H₄³⁺ as a kite, lowest π state: a lower bound from the local energy, built term by term

An electron moves around these fixed nuclei, with positions (x, y, z) in bohr:
  1: charge 1 at (7.35, 0, 0)
  2: charge 1 at (−5.25, 0, 0)
  3: charge 1 at (−1.05, 4.2, 0)
  4: charge 1 at (−1.05, −4.2, 0)
E is the lowest level that is odd in z. In atomic units, without the constant repulsion between the nuclei, H = −∇²/2 + V, where V is the sum over the nuclei of −(charge)/(distance from the nucleus). The lowest such state is χ = z times a positive function, as it has no nodes beyond those that its symmetry forces. Since ∇²χ = 0, ∇²(χf) = χΔf, where Δf = ∇²f + 2∇χ·∇f/χ.
A variational calculation with many Gaussians gives E ≈ −0.5473 (computed). The task is to prove a lower bound without a basis set.

Terms that are alike share a coefficient, and are written as sums:
  Σ is over all the nuclei
  Σ_A is over nucleus 1
  Σ_B is over nucleus 2
  Σ_C is over nuclei 3 and 4
  Σ_K is over the pairs (2, 3) and (2, 4), 5.9 apart
  Σ_L is over the pair (3, 4), 8.4 apart
  Σ_M is over the pairs (1, 3) and (1, 4), 9.4 apart
  Σ_N is over the pair (1, 2), 13 apart
  Σ_T is over the triple (2, 3, 4)
Inside a sum, a, b and d are the electron's distances from the first, second and third nucleus. So |∇a| = 1 and Δa = 4/a, and c = ∇a·∇b is the cosine of the angle between the directions to the two nuclei. Also r² = x² + y² + z².

The local energy of φ = χ exp(−S) is
  W = Hφ/φ = V + ΔS/2 − |∇S|²/2.
For any state ψ of this symmetry, integration by parts gives ⟨ψ|H − W|ψ⟩ = ∫|∇ψ − ψ∇φ/φ|²/2 ≥ 0, so E ≥ inf W (Barta's inequality). Here S must be finite inside the region. It may have cusps, but no kink across a surface, which would add a delta function to W. W is concave in the coefficients of S, so optimizing them is a convex problem with one constraint for each configuration, and only a few constraints are active. Adding a multiple of f to S changes W at the rate Δf/2 − ∇S·∇f. It can raise the best bound by at most its coefficient times the sum of these rates, weighted by the active constraints' Lagrange multipliers. Limits are for ε → 0⁺. Where W diverges, the constraint is that its leading coefficient is not negative, and the rates are those of that coefficient. The rates use the printed coefficients. Multipliers and optimized values are only computed. The multipliers add up to 1, apart from those where W diverges, and negligible ones are left out. “Proved” means that W ≥ the bound was verified for all configurations by interval arithmetic on boxes, with 1/r as a coordinate far away, and with each pole bounded through its coefficient. Proved bounds are rounded down, and the gaps and their percentages come from the bounds and E as printed.

Start with S = α Σ_A(a) + β Σ_B(a) + γ Σ_C(a), a product of orbitals on all the nuclei. W's poles at the nuclei must not be negative, so α ≥ 1/2, β ≥ 1/2 and γ ≥ 1/2. But far away all the ∇a are parallel, so |∇S|² tends to at least 4, and the best bound is only −2. S needs each cusp only near its own nucleus.

Each new term comes from a scan of simple ones, with additive constants sized from the variational calculation. Every candidate in turn is added, with all the coefficients roughly optimized, and one is picked by how close its bound comes to the computed E, with a penalty for a long formula. The other candidates shown are sampled afterwards, favouring those that gain, but leaving out any that beat it or nearly tie. Pairs of the candidates shown are tried too, though some may be skipped. A pair is kept only if it looks clearly better than those tried that include the term picked and have no tiny coefficient. The search also tries dropping a term that it added earlier, or changing any additive constant in it. These tries are reported only when they are adopted.

Round 1. About 270 candidates are tried for a term δf, including these:
  f = Σ_N(ln(a + b)), Δf = Σ_N(4/(a(a + b)) + 4/(b(a + b)) − 2(1 + c)/(a + b)²).
  f = Σ_N(1/(10 + ab)), Δf = Σ_N(−4a/(b(10 + ab)²) − 4b/(a(10 + ab)²) − 2c/(10 + ab)² + 2a²/(10 + ab)³ + 2b²/(10 + ab)³ + 4abc/(10 + ab)³).
  f = ln(Σ_A(exp(−a)) + 0.5 Σ_B(exp(−a)) + Σ_C(exp(−a))).
  f = ln(Σ(exp(−0.25a))), for which, with m for the sum, ∇m = Σ((−0.25 exp(−0.25a))∇a), Δm = Σ((0.0625 − 1/a) exp(−0.25a)) and Δf = Δm/m − |∇m|²/m².
  f = Σ_N(1/(30 + ab)), Δf = Σ_N(−4a/(b(30 + ab)²) − 4b/(a(30 + ab)²) − 2c/(30 + ab)² + 2a²/(30 + ab)³ + 2b²/(30 + ab)³ + 4abc/(30 + ab)³).
With all the coefficients optimized again:
  f | best δ | bound
  Σ_N(ln(a + b)) | 6.0 | −1.773
  Σ_N(1/(10 + ab)) | −100 | −1.040
  ln(Σ_A(exp(−a)) + 0.5 Σ_B(exp(−a)) + Σ_C(exp(−a))) | −0.40 | −0.625
  ln(Σ(exp(−0.25a))) | −2.8 | −0.562
  Σ_N(1/(30 + ab)) | −320 | −0.768
Keep ln(Σ(exp(−0.25a))), so that S = α Σ_A(a) + β Σ_B(a) + γ Σ_C(a) + δ ln(Σ(exp(−0.25a))).
With δ = −2.85, γ = 0.05, β = 0.05 and α = −0.011, E ≥ −0.5624 is proved, which leaves a gap of 0.015 to the computed E.
At the optimum, the active constraints are:
  (1) (−2.76, 0, 3.15), 4.0 from nucleus 2: multiplier 0.78
  (2) (0, 5.9, 0), 2.0 from nucleus 3: multiplier 0.16
  (3) (−6.8, 0, 0), 1.6 from nucleus 2: multiplier 0.06

Round 2. About 260 candidates are tried for a term ηf, including these:
  f = Σ_K((a − b)³), Δf = Σ_K(−12a²/b + 48a + 12b²/a − 48b − 12ac + 12bc).
  f = ln(Σ_A(exp(−0.6a)) + 0.5 Σ_B(exp(−0.6a)) + Σ_C(exp(−0.6a))).
  f = x²y²/(10 + r²)², Δf = 2x²/(10 + r²)² + 2y²/(10 + r²)² − 52x²y²/(10 + r²)³ + 24r²x²y²/(10 + r²)⁴.
  f = Σ_N(ln(10 + (a − b)²)), Δf = Σ_N(8(a − b)/(a(10 + (a − b)²)) − 8(a − b)/(b(10 + (a − b)²)) + 4(1 − c)/(10 + (a − b)²) + 8(a − b)²(c − 1)/(10 + (a − b)²)²).
  f = Σ_N(ab/(3 + a + b)), Δf = Σ_N(4a/(b(3 + a + b)) + 4b/(a(3 + a + b)) + 2c/(3 + a + b) − 2a(3 + c)/(3 + a + b)² − 2b(3 + c)/(3 + a + b)² + 4ab(1 + c)/(3 + a + b)³).
  f = Σ_M(ln(10 + (a − b)²)), Δf = Σ_M(8(a − b)/(a(10 + (a − b)²)) − 8(a − b)/(b(10 + (a − b)²)) + 4(1 − c)/(10 + (a − b)²) + 8(a − b)²(c − 1)/(10 + (a − b)²)²).
  f = Σ_N(ln(30 + ab)), Δf = Σ_N(4a/(b(30 + ab)) + 4b/(a(30 + ab)) + 2c/(30 + ab) − a²/(30 + ab)² − b²/(30 + ab)² − 2abc/(30 + ab)²).
With all the coefficients optimized again:
  f | rates at (1), (2), (3) | weighted sum | best η | bound
  Σ_K((a − b)³) | −13, −77, 150 | −13 | −0.000070 | −0.5614
  ln(Σ_A(exp(−0.6a)) + 0.5 Σ_B(exp(−0.6a)) + Σ_C(exp(−0.6a))) | 0.070, −0.12, −0.23 | 0.022 | 0.084 | −0.5603
  x²y²/(10 + r²)² | 0.010, 0.017, 0.015 | 0.011 | 0.37 | −0.5585
  Σ_N(ln(10 + (a − b)²)) | −0.038, 0.24, −0.17 | −0.0014 | no gain (meaning under about 1% of what is left to gain)
  Σ_N(ab/(3 + a + b)) | −0.0078, −0.16, 0.31 | −0.013 | −0.61 | −0.5559
  Σ_M(ln(10 + (a − b)²)) | −0.035, −0.063, −0.15 | −0.046 | −0.048 | −0.5603
  Σ_N(ln(30 + ab)) | −0.0029, −0.050, 0.091 | −0.0048 | −0.21 | −0.5612
Keep Σ_N(ab/(3 + a + b)), so that S = α Σ_A(a) + β Σ_B(a) + γ Σ_C(a) + δ ln(Σ(exp(−0.25a))) + η Σ_N(ab/(3 + a + b)).
With η = −0.6, δ = −3.8, γ = −0.157, β = 0.37 and α = 0.215, E ≥ −0.5562 is proved, which leaves a gap of 0.0089.
At the optimum, the active constraints are:
  (1) (−3.3, 0, 3.5), 4.0 from nucleus 2: multiplier 0.98
  (2) (−0.5, 4.1, 0), 0.56 from nucleus 3: multiplier 0.02
  (3) (7.35 + ε, 0, 0), on nucleus 1: εW → 2α − 0.405δ + 1.62η − 1 (to three digits), multiplier 0.023

Round 3. About 250 candidates are tried for a term ζf, including these:
  f = Σ_M(ln(10 + (a − b)²)).
  f = Σ_N(a/(a + b)), Δf = Σ_N(4/(a(a + b)) − 2(3 + c)/(a + b)² − 4a/(b(a + b)²) + 4a(1 + c)/(a + b)³).
  f = Σ_N((a − b)³), Δf = Σ_N(−12a²/b + 48a + 12b²/a − 48b − 12ac + 12bc).
  f = Σ_A(1/(30 + a²)), Δf = Σ_A(8a²/(30 + a²)³ − 10/(30 + a²)²).
With all the coefficients optimized again:
  f | rates at (1), (2), (3) | weighted sum | best ζ | bound
  Σ_M(ln(10 + (a − b)²)) | −0.036, −0.38, −0.77 | −0.061 | −0.054 | −0.5528
  Σ_N(a/(a + b)) | 0.00031, 0.025, 0.16 | 0.0045 | 0.39 | −0.5542
  Σ_N((a − b)³) | 41, 38, 950 | 63 | 0.000050 | −0.5536
  Σ_A(1/(30 + a²)) | 0.00014, −0.00080, 0 | 0.00012 | 17 | −0.5545
Keep Σ_M(ln(10 + (a − b)²)), so that S = α Σ_A(a) + β Σ_B(a) + γ Σ_C(a) + δ ln(Σ(exp(−0.25a))) + η Σ_N(ab/(3 + a + b)) + ζ Σ_M(ln(10 + (a − b)²)).
With ζ = −0.054, η = −0.7, δ = −3.92, γ = −0.185, β = 0.4105 and α = 0.252, E ≥ −0.553 is proved, which leaves a gap of 0.0057.
At the optimum, the active constraints are:
  (1) (−3.6, 0, 3.6), 4.0 from nucleus 2: multiplier 0.78
  (2) (0.8, 0, 5.1), 6.9 from nuclei 3 and 4: multiplier 0.12
  (3) (−0.1, 3.3, 0), 1.3 from nucleus 3: multiplier 0.1
  (4) (ε − 5.25, 0, 0), on nucleus 2: εW → 2β − 0.334δ + 1.62η − 1 (to three digits), multiplier 0.023
  (5) (7.35 + ε, 0, 0), on nucleus 1: εW → 2α − 0.405δ + 1.62η − 0.765ζ − 1 (to three digits), multiplier 0.0029

Round 4. About 250 candidates are tried for a term κf, including these:
  f = ln(Σ_A(exp(−0.6a)) + 2 Σ_B(exp(−0.6a)) + Σ_C(exp(−0.6a))).
  f = Σ_M(b/(1 + a)), Δf = Σ_M(4/(b(1 + a)) − 4b/(a(1 + a)²) − 2c/(1 + a)² + 2b/(1 + a)³).
  f = Σ_N((a − b)²), Δf = Σ_N(20 − 8a/b − 8b/a − 4c).
  f = Σ_N(ln(a + b)).
With all the coefficients optimized again:
  f | rates at (1), (2), (3), (4), (5) | weighted sum | best κ | bound
  ln(Σ_A(exp(−0.6a)) + 2 Σ_B(exp(−0.6a)) + Σ_C(exp(−0.6a))) | 0.0595, 0.205, −0.587, −1.17, −1.19 | −0.018 | −0.033 | −0.5524
  Σ_M(b/(1 + a)) | −0.0043, −0.039, 0.11, 0, −38 | −0.11 | no gain
  Σ_N((a − b)²) | 1.06, 2.66, 5.68, −50.4, −50.4 | 0.41 | no gain
  Σ_N(ln(a + b)) | −0.0105, −0.0199, 0.0435, 0.159, 0.159 | −0.0021 | −0.46 | −0.5521
Keep Σ_N(ln(a + b)), so that S = α Σ_A(a) + β Σ_B(a) + γ Σ_C(a) + δ ln(Σ(exp(−0.25a))) + η Σ_N(ab/(3 + a + b)) + ζ Σ_M(ln(10 + (a − b)²)) + κ Σ_N(ln(a + b)).
With κ = −0.46, ζ = −0.05, η = −0.6, δ = −3.75, γ = −0.154, β = 0.395 and α = 0.25, E ≥ −0.5524 is proved, which leaves a gap of 0.0051.
At the optimum, the active constraints are:
  (1) (−3.6, 0, 4.2), 4.5 from nucleus 2: multiplier 0.73
  (2) (−0.5, 3.8, 1.9), 2.0 from nucleus 3: multiplier 0.12
  (3) (−2.1, 0, 0), 3.2 from nucleus 2: multiplier 0.07
  (4) (0, 3, 0), 1.6 from nucleus 3: multiplier 0.06
  (5) (1.4, 0, 0), 4.9 from nuclei 3 and 4: multiplier 0.02
  (6) (ε − 5.25, 0, 0), on nucleus 2: εW → 2β − 0.334δ + 1.62η + 0.159κ − 1 (to three digits), multiplier 0.035

Round 5. About 240 candidates are tried for a term νf, including these:
  f = x²y²/(30 + r²)³, Δf = 2x²/(30 + r²)³ + 2y²/(30 + r²)³ − 78x²y²/(30 + r²)⁴ + 48r²x²y²/(30 + r²)⁵.
  f = Σ_M(ln(a + b)), Δf = Σ_M(4/(a(a + b)) + 4/(b(a + b)) − 2(1 + c)/(a + b)²).
  f = (x³ − 3xy²)/(30 + r²)³, Δf = −66x³/(30 + r²)⁴ + 198xy²/(30 + r²)⁴ + 48r²x³/(30 + r²)⁵ − 144r²xy²/(30 + r²)⁵.
  f = Σ_N(1/(a² + b²)), Δf = Σ_N(−20/(a² + b²)² + 8a²/(a² + b²)³ + 8b²/(a² + b²)³ + 16abc/(a² + b²)³).
  f = 1/Σ(1/(2 + a)), for which, with m for the sum, ∇m = Σ((−1/(2 + a)²)∇a), Δm = Σ(2/(2 + a)³ − 4/(a(2 + a)²)) and Δf = 2|∇m|²/m³ − Δm/m².
One more from the sample is left out, because its weighted sum of rates is unreliable.
With all the coefficients optimized again:
  f | rates at (1), (2), (3), (4), (5), (6) | weighted sum | best ν | bound
  x²y²/(30 + r²)³ | 0.000058, 0.00014, 0.00011, 0.00015, 0.000060, 0 | 0.000077 | 16 | −0.5512
  Σ_M(ln(a + b)) | −0.0426, 0.0606, 0.112, 0.220, 0.156, 0 | 0.00033 | no gain
  (x³ − 3xy²)/(30 + r²)³ | 0.000025, 0.0000019, 0.00016, 0.00017, −0.00013, 0 | 0.000037 | 6.6 | −0.5519
  Σ_N(1/(a² + b²)) | 0.000266, −0.000127, −0.00104, −0.00108, −0.00151, 0 | 0.000011 | no gain
  1/Σ(1/(2 + a)) | −0.053, 0.064, 0.086, 0.18, 0.043, 0.74 | 0.013 | 0.048 | −0.5515
Keep x²y²/(30 + r²)³, so that S = α Σ_A(a) + β Σ_B(a) + γ Σ_C(a) + δ ln(Σ(exp(−0.25a))) + η Σ_N(ab/(3 + a + b)) + ζ Σ_M(ln(10 + (a − b)²)) + κ Σ_N(ln(a + b)) + νx²y²/(30 + r²)³.
With ν = 16, κ = −0.48, ζ = −0.044, η = −0.56, δ = −3.67, γ = −0.139, β = 0.378 and α = 0.233, E ≥ −0.5514 is proved, which leaves a gap of 0.0041.
At the optimum, the active constraints are:
  (1) (−2.4, 0, 4.5), 5.3 from nucleus 2: multiplier 0.63
  (2) (−5.3, 2.6, 0), 2.6 from nucleus 2: multiplier 0.12
  (3) (0.4, 2.4, 0), 2.3 from nucleus 3: multiplier 0.1
  (4) (−1.7, 0, 0), 3.6 from nucleus 2: multiplier 0.09
  (5) (−1.7, 5.6, 0), 1.5 from nucleus 3: multiplier 0.06
  (6) (ε − 5.25, 0, 0), on nucleus 2: εW → 2β − 0.334δ + 1.62η + 0.159κ − 1 (to three digits), multiplier 0.025

Round 6. About 240 candidates are tried for a term τf, including these:
  f = ln(2 Σ_A(exp(−0.4a)) + Σ_B(exp(−0.4a)) + Σ_C(exp(−0.4a))).
  f = Σ_T(abd/(a + b + d)²).
  f = Σ_L(ln(10 + (a − b)²)), Δf = Σ_L(8(a − b)/(a(10 + (a − b)²)) − 8(a − b)/(b(10 + (a − b)²)) + 4(1 − c)/(10 + (a − b)²) + 8(a − b)²(c − 1)/(10 + (a − b)²)²).
  f = Σ_N(b/(10 + a)), Δf = Σ_N(4/(b(10 + a)) − 4b/(a(10 + a)²) − 2c/(10 + a)² + 2b/(10 + a)³).
  f = x²/√(30 + r²), Δf = −9x²/((30 + r²)√(30 + r²)) + 3r²x²/((30 + r²)²√(30 + r²)) + 2/√(30 + r²).
  f = Σ_M((a − b)²), Δf = Σ_M(20 − 8a/b − 8b/a − 4c).
With all the coefficients optimized again:
  f | rates at (1), (2), (3), (4), (5), (6) | weighted sum | best τ | bound
  ln(2 Σ_A(exp(−0.4a)) + Σ_B(exp(−0.4a)) + Σ_C(exp(−0.4a))) | 0.094, −0.051, −0.14, −0.10, −0.15, −0.67 | 0.0044 | 0.55 | −0.5500
  Σ_T(abd/(a + b + d)²) | −0.029, 0.017, 0.054, 0.012, 0.075, 0.50 | 0.0073 | no gain
  Σ_L(ln(10 + (a − b)²)) | 0.18, −0.20, −0.14, 0.39, −0.23, 0 | 0.097 | 0.0033 | −0.5509
  Σ_N(b/(10 + a)) | −0.00639, 0.0141, −0.00883, 0.0204, −0.00495, 0.0885 | 0.00053 | no gain
  x²/√(30 + r²) | 0.13, −0.36, 0.12, 0.20, 0.056, 0 | 0.072 | 0.0019 | −0.5511
  Σ_M((a − b)²) | 3.2, −7.9, 6.1, 1.3, −15, 0 | 0.90 | no gain
Keep ln(2 Σ_A(exp(−0.4a)) + Σ_B(exp(−0.4a)) + Σ_C(exp(−0.4a))), so that S = α Σ_A(a) + β Σ_B(a) + γ Σ_C(a) + δ ln(Σ(exp(−0.25a))) + η Σ_N(ab/(3 + a + b)) + ζ Σ_M(ln(10 + (a − b)²)) + κ Σ_N(ln(a + b)) + νx²y²/(30 + r²)³ + τ ln(2 Σ_A(exp(−0.4a)) + Σ_B(exp(−0.4a)) + Σ_C(exp(−0.4a))).
With τ = 0.55, ν = 40, κ = −0.67, ζ = −0.02, η = −0.5, δ = −4.9, γ = −0.1424, β = 0.323 and α = 0.194, E ≥ −0.5502 is proved, which leaves a gap of 0.0029.

In all, S = 0.194 Σ_A(a) + 0.323 Σ_B(a) − 0.1424 Σ_C(a) − 4.9 ln(Σ(exp(−0.25a))) − 0.5 Σ_N(ab/(3 + a + b)) − 0.02 Σ_M(ln(10 + (a − b)²)) − 0.67 Σ_N(ln(a + b)) + 40x²y²/(30 + r²)³ + 0.55 ln(2 Σ_A(exp(−0.4a)) + Σ_B(exp(−0.4a)) + Σ_C(exp(−0.4a)))
gives E ≥ −0.5502. The gap is 0.53% of the binding energy, −E.